Four estimates tested against bounds for two bosons and an impurity on a pentagon

The bonds ⟨ij⟩ are 1–2, 1–5, 2–3, 3–4, 4–5. Two bosons hop with amplitude −t and an impurity with −t′. Two bosons on one site have energy U, and each boson on the impurity's site adds V. On which side of the lowest eigenvalue E₀ do the usual estimates from three moments of a state φ fall?
  (a) t = 2; t′ = 3; U = 6; V = 1; φ is built from a configuration of lowest energy
  (b) t = 2; t′ = 4; U = 8; V = 1; φ is built from a configuration of lowest energy

Bounds are rounded outwards (lower ones down, upper ones up), while estimates and Ritz values are rounded to the nearest. Percentages come from the rounded numbers as printed.

(a) Let ψ depend on the particles' sites, in the order named. No off-diagonal element is positive, so by Perron–Frobenius some ground state is nonnegative and has every symmetry. Up to the site permutations (1 2 3 4 5) and (1 2)(3 5), and exchanging the bosons, the amplitudes (with their weights) are ψ₁ on [1,1,1] (5), ψ₂ on [1,1,2] (10), ψ₃ on [1,1,3] (10), ψ₄ on [1,2,1] (20), ψ₅ on [1,2,3] (20), ψ₆ on [1,2,4] (10), ψ₇ on [1,3,1] (20), ψ₈ on [1,3,2] (10), ψ₉ on [1,3,4] (20). The weight w counts the configurations that share an amplitude. H is symmetric for the squared norm Σ wψ², and ⟨H⟩ = Σ wψ(Hψ)/Σ wψ². On the amplitudes, H acts as
  (Hψ)₁ = 8ψ₁ − 6ψ₂ − 8ψ₄
  (Hψ)₂ = −3ψ₁ + 6ψ₂ − 3ψ₃ − 4ψ₄ − 4ψ₅
  (Hψ)₃ = −3ψ₂ + 3ψ₃ − 4ψ₅ − 4ψ₆
  (Hψ)₄ = −2ψ₁ − 2ψ₂ − 2ψ₄ − 3ψ₅ − 2ψ₇ − 2ψ₈
  (Hψ)₅ = −2ψ₂ − 2ψ₃ − 3ψ₄ − 3ψ₆ − 2ψ₇ − 2ψ₉
  (Hψ)₆ = −4ψ₃ − 6ψ₅ − 4ψ₉
  (Hψ)₇ = −2ψ₄ − 2ψ₅ − ψ₇ − 3ψ₈ − 5ψ₉
  (Hψ)₈ = −4ψ₄ − 6ψ₇ − 4ψ₉
  (Hψ)₉ = −2ψ₅ − 2ψ₆ − 5ψ₇ − 2ψ₈ − 3ψ₉

φ = (0, 0, 0, 0, 1, 0, 0, 0, 0) has Hφ = (0, −4, −4, −3, 0, −6, −2, 0, −2) and H²φ = (48, 0, 24, 18, 51, 24, 18, 32, 28). Its means of H, H² and H³ are 0/20, 1020/20, −5320/20, so its energy is η = 0, with variance σ² = 51 and third central moment κ = −266. In the span of φ and Hφ, the Ritz values are η + y ± √(y² + σ²) with y = κ/(2σ²), here −133/51 ± √(17689/2601 + 51) ≈ −10.211, 4.995, and φ's squared overlap with the lower state is p = [1 + y/√(y² + σ²)]/2 ≈ 0.328.

For any positive ψ, the lowest level is a weighted average of the entry-by-entry ratios Hψ/ψ, as the overlap of ψ with that nonnegative ground state shows. So the least ratio is a lower bound (Barta), while ⟨H⟩ is an upper bound. ψ = (17, 19, 20, 29, 32, 33, 36, 38, 39) gives Hψ = (−210, −241, −257, −374, −414, −428, −467, −488, −503), with ratios of about −12.35, −12.68, −12.85, −12.90, −12.94, −12.97, −12.97, −12.84, −12.90. The least gives E₀ ≥ −467/36 ≥ −12.9723, and ⟨H⟩ = (−17850 − 45790 − 51400 − 216920 − 264960 − 141240 − 336240 − 185440 − 392340)/(1445 + 3610 + 4000 + 16820 + 20480 + 10890 + 25920 + 14440 + 30420) ≤ −12.9051.

Hence −12.9723 ≤ E₀ ≤ −12.9051, a gap of 0.52% of the trial energy's depth below the best unsymmetrized configuration (at 0). Numerically (uncertified) E₀ ≈ −12.9056, so the lower bound has over 99% of the slack.

Set against that enclosure, the estimates from φ (with the Ritz values and p unrounded) are
  Weinstein, η − σ: −7.141, above E₀
  Temple, η − σ²/(β − η) with the upper Ritz value for β: −10.211, above E₀
  Davidson, which multiplies the lower Ritz value's gain on η by 2 − p: −17.067, below E₀
  connected moments, η − σ⁴/κ: 9.778, above E₀
Temple's formula has returned the lower Ritz value, an upper bound: it needs a β that is at most the second level. Weinstein's interval η ± σ always holds some level, but here not the lowest.

(b) Now
  (Hψ)₁ = 10ψ₁ − 8ψ₂ − 8ψ₄
  (Hψ)₂ = −4ψ₁ + 8ψ₂ − 4ψ₃ − 4ψ₄ − 4ψ₅
  (Hψ)₃ = −4ψ₂ + 4ψ₃ − 4ψ₅ − 4ψ₆
  (Hψ)₄ = −2ψ₁ − 2ψ₂ − 3ψ₄ − 4ψ₅ − 2ψ₇ − 2ψ₈
  (Hψ)₅ = −2ψ₂ − 2ψ₃ − 4ψ₄ − 4ψ₆ − 2ψ₇ − 2ψ₉
  (Hψ)₆ = −4ψ₃ − 8ψ₅ − 4ψ₉
  (Hψ)₇ = −2ψ₄ − 2ψ₅ − ψ₇ − 4ψ₈ − 6ψ₉
  (Hψ)₈ = −4ψ₄ − 8ψ₇ − 4ψ₉
  (Hψ)₉ = −2ψ₅ − 2ψ₆ − 6ψ₇ − 2ψ₈ − 4ψ₉

φ = (0, 0, 0, 0, 1, 0, 0, 0, 0) has Hφ = (0, −4, −4, −4, 0, −8, −2, 0, −2) and H²φ = (64, 0, 32, 24, 72, 24, 22, 40, 36). Its means of H, H² and H³ are 0/20, 1440/20, −7440/20, so η = 0, with σ² = 72 and κ = −372. The Ritz values are −31/12 ± √(961/144 + 72) ≈ −11.453, 6.286, and p ≈ 0.354.

ψ = (19, 21, 22, 37, 40, 41, 47, 49, 50) gives Hψ = (−274, −304, −320, −543, −592, −608, −697, −724, −742), with ratios of about −14.42, −14.48, −14.55, −14.68, −14.8, −14.83, −14.83, −14.78, −14.84. The least gives E₀ ≥ −14.84, and ⟨H⟩ = (−26030 − 63840 − 70400 − 401820 − 473600 − 249280 − 655180 − 354760 − 742000)/(1805 + 4410 + 4840 + 27380 + 32000 + 16810 + 44180 + 24010 + 50000) ≤ −14.7828.

Hence −14.84 ≤ E₀ ≤ −14.7828, a gap of 0.39% of the trial energy's depth below the best unsymmetrized configuration (at 0). Numerically E₀ ≈ −14.7836, so the lower bound has 99% of the slack.

Set against that enclosure, the estimates from φ (with the Ritz values and p unrounded) are
  Weinstein: −8.485, above E₀
  Temple: −11.453, above E₀
  Davidson: −18.848, below E₀
  connected moments: 13.935, above E₀